Boundary terms in a cluster bound for the pair-hopping model on a two-dimensional net with 14-rings and four sites per cell at n = 3/4

Spin-½ electrons move on an infinite two-dimensional lattice with sites A, B, C and D in each cell. Each cell's bonds, with the far end's cell offset in brackets, are of four types:
  α: A–C, C–A(1,1)
  β: A–D
  γ: B–D
  δ: B–B(1,0)
Coordination numbers are 3 for A and B, and 2 for C and D.

  H = Σ_bonds [−t T_ij − W P_ij],

with T_ij = Σ_σ (c†_iσ c_jσ + h.c.), n_i = n_i↑ + n_i↓ and P_ij = c†_i↑ c†_i↓ c_j↓ c_j↑ + h.c. Here t = 1 and W = −1. There are n = 3/4 electrons per site, or 3 per cell, and e is the ground-state energy per site.

Take the clusters I = A00 B00 C00 D00 and II = B00 B10 D10 B20, with sites numbered 1 to 4 in that order. Sites are named by position, so B10 is site B of cell (1,0). Which equalities between the means of equivalent operators raise their lower bound on e most, starting from equal weights?

Bounds are rounded outwards (lower ones down, upper ones up). Gaps and percentages come from the printed numbers.

Averaging a ground state over the lattice's symmetries keeps its energy and gives equivalent terms equal means. So if a cluster operator h has the same total coefficient, for each type of term, as one cell of H − μ Σ n_i, then 4e − 3μ = ⟨h⟩, which is at least the lowest level λ of h over all sectors of particle number and Sᶻ. Each bound has its own best μ, and a cluster's means refer to a mixture of the lowest states of h with the right density. Cluster I has the bonds α 13, β 14, γ 24. Cluster II has the bonds γ 23, δ 12 24. Equal weights on all their symmetric copies give
  h on I = −2 T_13 − T_14 − (2/3) T_24 + 2 P_13 + P_14 + (2/3) P_24 − μ[(n_1 + n_3) + 0.4 n_2 + (2/3) n_4],
  h on II = −(1/3) T_23 − 0.5(T_12 + T_24) + (1/3) P_23 + 0.5(P_12 + P_24) − μ[0.2(n_1 + n_2 + n_4) + (1/3) n_3],
and, adding the two λ, e ≥ −1.4635 at μ ≈ −0.57. The largest sector has 36 states. Some of the means that should agree are (uncertified)
  T_24 in I 1.219, T_23 in II 0.824;
  P_24 in I 0.093, P_23 in II −0.026;
  n_2 in I 0.920, n_1 in II 0.361, n_2 in II 1.100;
  n_4 in I 0.699, n_3 in II 0.179.

Upper bounds come from trial states. Uncorrelated sites, filled at random, have energy 0. A Hartree–Fock state with no appreciable local spins and about equal densities on equivalent sites gives e ≤ −1.1304. Separate strips holding 14/15 of the bonds, in matrix-product states of bond dimension 120, give e ≤ −1.1023. A gap is the distance from a lower bound to −1.1304, relative to the energy 1.1304 gained over the uncorrelated sites.

If operators F and G are equivalent in the lattice, a multiple of F − G may be added to h, and the best one forces ⟨F⟩ = ⟨G⟩. Below, operators are averaged over the permutations generated by (1 4) in II. We write d_i = n_i↑ n_i↓ and X_ij = Σ_σ (c†_iσ c_jσ + h.c.) n_i,−σ. For the five types of operator whose means disagree most, among simple ones on up to three orbitals, imposing just the most violated relation gives
  n_2 in II − n_1 in II, with mean 0.739: e ≥ −1.4364;
  X_21 in II − X_12 in II, with mean 0.654: e ≥ −1.4364;
  n_4 in I − n_3 in II, with mean 0.520: e ≥ −1.4417;
  T_24 in I − T_23 in II, with mean 0.395: e ≥ −1.4568;
  X_42 in I − X_32 in II, with mean 0.394: e ≥ −1.4488.
Each step below makes such trials and keeps the best, reoptimizing all coefficients. An arrow is a translation, and ~ another symmetry.
step | F | G | their sites | ⟨F⟩, ⟨G⟩ before | both after | lower bound | its rise as a share of the starting gap
1 | X_21 in II | X_12 in II | B10 B00 ~ B00 B10 | 0.702, 0.048 | 0.482 | −1.4364 | 8.1%
2 | n_4 in I | n_3 in II | D00 → D10 | 0.681, 0.198 | 0.562 | −1.4233 | 3.9%
3 | X_23 in II | X_24 in I | B10 D10 → B00 D00 | 0.361, 0.096 | 0.298 | −1.4190 | 1.3%
4 | d_3 in II | d_4 in I | D10 → D00 | 0.142, 0.054 | 0.058 | −1.4157 | 1.0%
5 | n_2 in I | n_1 in II | B00 → B00 | 0.883, 0.610 | 0.749 | −1.4132 | 0.8%
6 | P_24 in I | P_23 in II | B00 D00 → B10 D10 | 0.059, 0.001 | 0.029 | −1.4123 | 0.3%
7 | n_2 d_1 in II | n_1 d_2 in II | B10 B00 ~ B00 B10 | 0.069, 0.042 | 0.057 | −1.4111 | 0.4%
8 | n_2 in II | n_1 in II | B10 → B00 | 0.808, 0.745 | 0.761 | −1.4100 | 0.3%
9 | n_2 d_3 in II | n_2 d_4 in I | B10 D10 → B00 D00 | 0.023, 0.014 | 0.016 | −1.4097 | 0.1%

At step 4 the largest mismatch, 0.190 between n_2 in I and n_1 in II, would have gained 0.0013, against 0.0033 for the one kept. Steps 1, 3, 4, 7 and 9 bring in operators that h did not contain. Rounded to three decimals, the final certificate, at μ = −0.663, adds to h
  0.061(X_21 in II − X_12 in II) + 0.25(n_4 in I − n_3 in II) + 0.075(X_23 in II − X_24 in I) + 0.059(d_3 in II − d_4 in I) + 0.062(n_2 in I − n_1 in II) + 0.122(P_24 in I − P_23 in II) + 0.494(n_2 d_1 in II − n_1 d_2 in II) + 0.134(n_2 in II − n_1 in II) + 0.317(n_2 d_3 in II − n_2 d_4 in I).
With 0, 1, 2, … electrons the lowest levels are about 0.00, −1.59, −2.556, −2.556, −2.556, −1.73, −1.00, 1.14, 4.00 on I; 0.00, −0.65, −1.094, −1.093, −1.094, −1.056, −0.90, 0.31, 1.31 on II. The proved minima give e ≥ [−2.5561 − 1.0939 − 0.663 × 3]/4 ≥ −1.4098. A separate certificate, not shown, has less rounded coefficients, and its own minima over all particle numbers give −1.4097.

Optimizing the weights of H's terms imposes 5 relations and gives −1.4199. Whole families, with S_i the spin at i and Y_ij = Σ_σ (c†_iσ c_jσ + h.c.)(n_i,−σ − n_j,−σ)², add to that:
family | more relations | lower bound | share of that gap closed
+ n_i d_j | 3 | −1.4114 | 2.9%
+ d_i | 3 | −1.4116 | 2.9%
+ X_ij | 3 | −1.4133 | 2.3%
+ Y_ij | 1 | −1.4170 | 1.0%
+ n_i n_j | 1 | −1.4180 | 0.7%
+ S_i·S_j | 1 | −1.4185 | 0.5%
+ d_i d_j | 1 | −1.4193 | 0.2%
+ the families on up to two orbitals together | 13 | −1.4084 | 4.0%
The single families' largest mismatches at the optimized weights are n_2 d_3 in II 0.055 against n_2 d_4 in I 0.0001; d_1 in II 0.152 against d_2 in I 0.005; X_23 in II 0.329 against X_24 in I 0.068; Y_23 in II 0.425 against Y_24 in I 0.293; n_2 n_3 in II 0.276 against n_2 n_4 in I 0.212; S_2·S_4 in I −0.058 against S_2·S_3 in II −0.090; d_2 d_3 in II 0.002 against d_2 d_4 in I 0.000.
The last row took 0.4 s from a warm start, and the nine chosen relations reach 98% of its gain over their starting point.

The gap 0.2780 of the best bound splits among the terms of H by the difference of their uncertified means:
term | coefficient per site | mean in the bound | in the best trial state | part of the gap
T_ij on α bonds | −0.5 | 1.5902 | 1.0456 | 0.2723
P_ij on α bonds | 0.5 | 0.2244 | 0.1367 | −0.0439
T_ij on β bonds | −0.25 | 0.9874 | 1.1168 | −0.0324
P_ij on β bonds | 0.25 | 0.0310 | 0.1559 | 0.0312
T_ij on γ bonds | −0.25 | 0.8949 | 0.9933 | −0.0246
P_ij on γ bonds | 0.25 | 0.0214 | 0.1233 | 0.0255
T_ij on δ bonds | −0.25 | 1.1129 | 0.9973 | 0.0289
P_ij on δ bonds | 0.25 | 0.0411 | 0.1243 | 0.0208
These approximate parts add up to 0.2778.

Result: −1.4084 ≤ e ≤ −1.1304, a gap of 25%. The lower bound comes from adding the families on up to two orbitals together, by a separate certificate that is not shown.